Rydberg blockade on a 23-site patch of the kagome lattice, at detuning Δ = 1

23 atoms sit on a triangular grid of spacing 1 (dots are empty):
 1   .   2   .   3   .   4
   5   6   7   8   9  10
 .  11   .  12   .  13   .
  14  15  16  17  18  19
20   .  21   .  22   .  23
A radius of 2.3 blockades 98 pairs. No such pair may be doubly excited. In units of half the Rabi frequency, H = −Σ σˣᵢ − Δk on the allowed configurations, where k counts excited atoms and Δ = 1. Bound the lowest energy E₀.

Bounds, including those on Hψ/ψ, ⟨k⟩ and the cliques' levels, are rounded outwards (lower ones down, upper ones up). Widths come from the printed bounds.

Keeping the blockade only inside the cliques {1,2,5,6,11}, {3,4,9,10,13}, {7,8,12,16,17}, {14,15,20,21}, {18,19,22,23} enlarges the space, which can only lower the energy. Each clique is then a superatom whose drive grows as √size, with lowest level −(1 + √(1 + 4×5))/2 > −2.792 and −(1 + √(1 + 4×4))/2 > −2.562, so E₀ ≥ −3×2.792 − 2×2.562 = −13.5.

Off-diagonal elements are ≤ 0, so E₀ ≥ min Hψ/ψ for any ψ > 0 (Barta). The N(k) configurations with k excitations leave at most F(k) atoms free to be excited. Take ψ = 0.59ᵏ. Then Hψ/ψ (last column) is lowest for an excited set that leaves the most free:
k | N | such a set | its free atoms | F | −k/0.59 − k − 0.59F ≥
0 | 1 | {} | {1…23} | 23 | −13.57
1 | 23 | {1} | {3,4,7,8,9,10,12…23} | 18 | −13.32
2 | 155 | {1,20} | {3,4,7,8,9,10,12,13,16,17,18,19,22,23} | 14 | −13.65
3 | 366 | {1,4,20} | {7,8,12,16,17,18,19,22,23} | 9 | −13.4
4 | 305 | {1,4,20,23} | {7,8,12,16,17} | 5 | −13.73
5 | 73 | {1,3,14,17,23} | {} | 0 | −13.48
So this ψ gives E₀ ≥ −13.73. From above, ψ = 0.6ᵏ weights the rows by N×0.36ᵏ ≈ 1, 8.28, 20.1, 17.1, 5.12, 0.441. The unrounded weights give ⟨k⟩ ≥ 2.353, so E₀ ≤ −(1 + 2/0.6)⟨k⟩ ≤ −10.19.

Now let ψ be any function of k. Barta gives E₀ ≥ −13.55 if every ratio r(k) = ψ(k+1)/ψ(k) has F(k)r(k) ≤ 13.55 − k − k/r(k−1). Rounding each down:
  r(0) = 13.55/23 → 0.589
  r(1) = (13.55 − 1 − 1/0.589)/18 → 0.602
  r(2) = (13.55 − 2 − 2/0.602)/14 → 0.587
  r(3) = (13.55 − 3 − 3/0.587)/9 → 0.604
  r(4) = (13.55 − 4 − 4/0.604)/5 → 0.585
and finally 13.55 − 5 − 5/0.585 ≈ 0.0030 ≥ 0. This is a tridiagonal eigenproblem with squared off-diagonals (k+1)F(k) = 23, 36, 42, 36, 25. Rayleigh's upper bound replaces F(k) by its mean (k+1)N(k+1)/N(k), giving 23, 2²×155/23 ≈ 27.0, 3²×366/155 ≈ 21.3, 4²×305/366 ≈ 13.3, 5²×73/305 ≈ 5.98.

Or each excited atom brings its own factor:
atoms | neighbours | factor | true occupation ≈
1, 4, 20, 23 | 1: {2,5,6,11} | 0.81 | 0.40
5, 10, 14, 19 | 5: {1,2,6,7,11,14,15} | 0.59 | 0.11
2, 3, 21, 22 | 2: {1,3,5,6,7,8,11,12} | 0.59 | 0.06
6, 9, 15, 18 | 6: {1,2,5,7,8,11,12,14,15,16} | 0.46 | 0.03
7, 8, 16, 17 | 7: {2,3,5,6,8,9,11,12,15,16,17} | 0.59 | 0.10
11, 13 | 11: {1,2,5,6,7,12,14,15,16,20,21} | 0.23 | 0.01
12 | 12: {2,3,6,7,8,9,11,13,15,16,17,18,21,22} | 0.46 | 0.06
Of the 923 configurations, none is worse than the first of these three:
  none excited, all free: −4×0.81 − 12×0.59 − 5×0.46 − 2×0.23 ≥ −13.080
  {1,4,7,14,18} excited, none free: −5 − 2/0.81 − 2/0.59 − 1/0.46 ≥ −13.033
  {1,4,12,14,19} excited, none free: −5 − 2/0.81 − 1/0.46 − 2/0.59 ≥ −13.033
So E₀ ≥ −13.080, against −13.73 with one factor.

Barta's and Rayleigh's bounds, each optimized separately, with parameters counted after symmetry and widths relative to the 5.9847 that driving provably gains below −5:
  ψ(k), from the two tridiagonal eigenvalues (5 parameters): [−13.5448, −10.3048], 54%
  a factor per excited atom (7 parameters): [−13.0451, −10.8961], 36%
  × a function of k (11 parameters): [−12.0378, −10.9141], 19%
  × a factor per free atom (17 parameters): [−11.3224, −10.9758], 5.8%
  × pair factors at distance 2 in the blockade graph (46 parameters, 0.2 s): [−11.1271, −10.9806], 2.4%
  eigenvector (all 923 configurations): [−10.9848, −10.9847]

Eigenvectors also give E₀ ≥ −10.2981 at Δ = 0.75 and −11.7301 at 1.25. By concavity in Δ, the ground state's ⟨k⟩ lies between 4(10.9847 − 10.2981) = 2.7464 and 4(11.7301 − 10.9847) = 2.9816.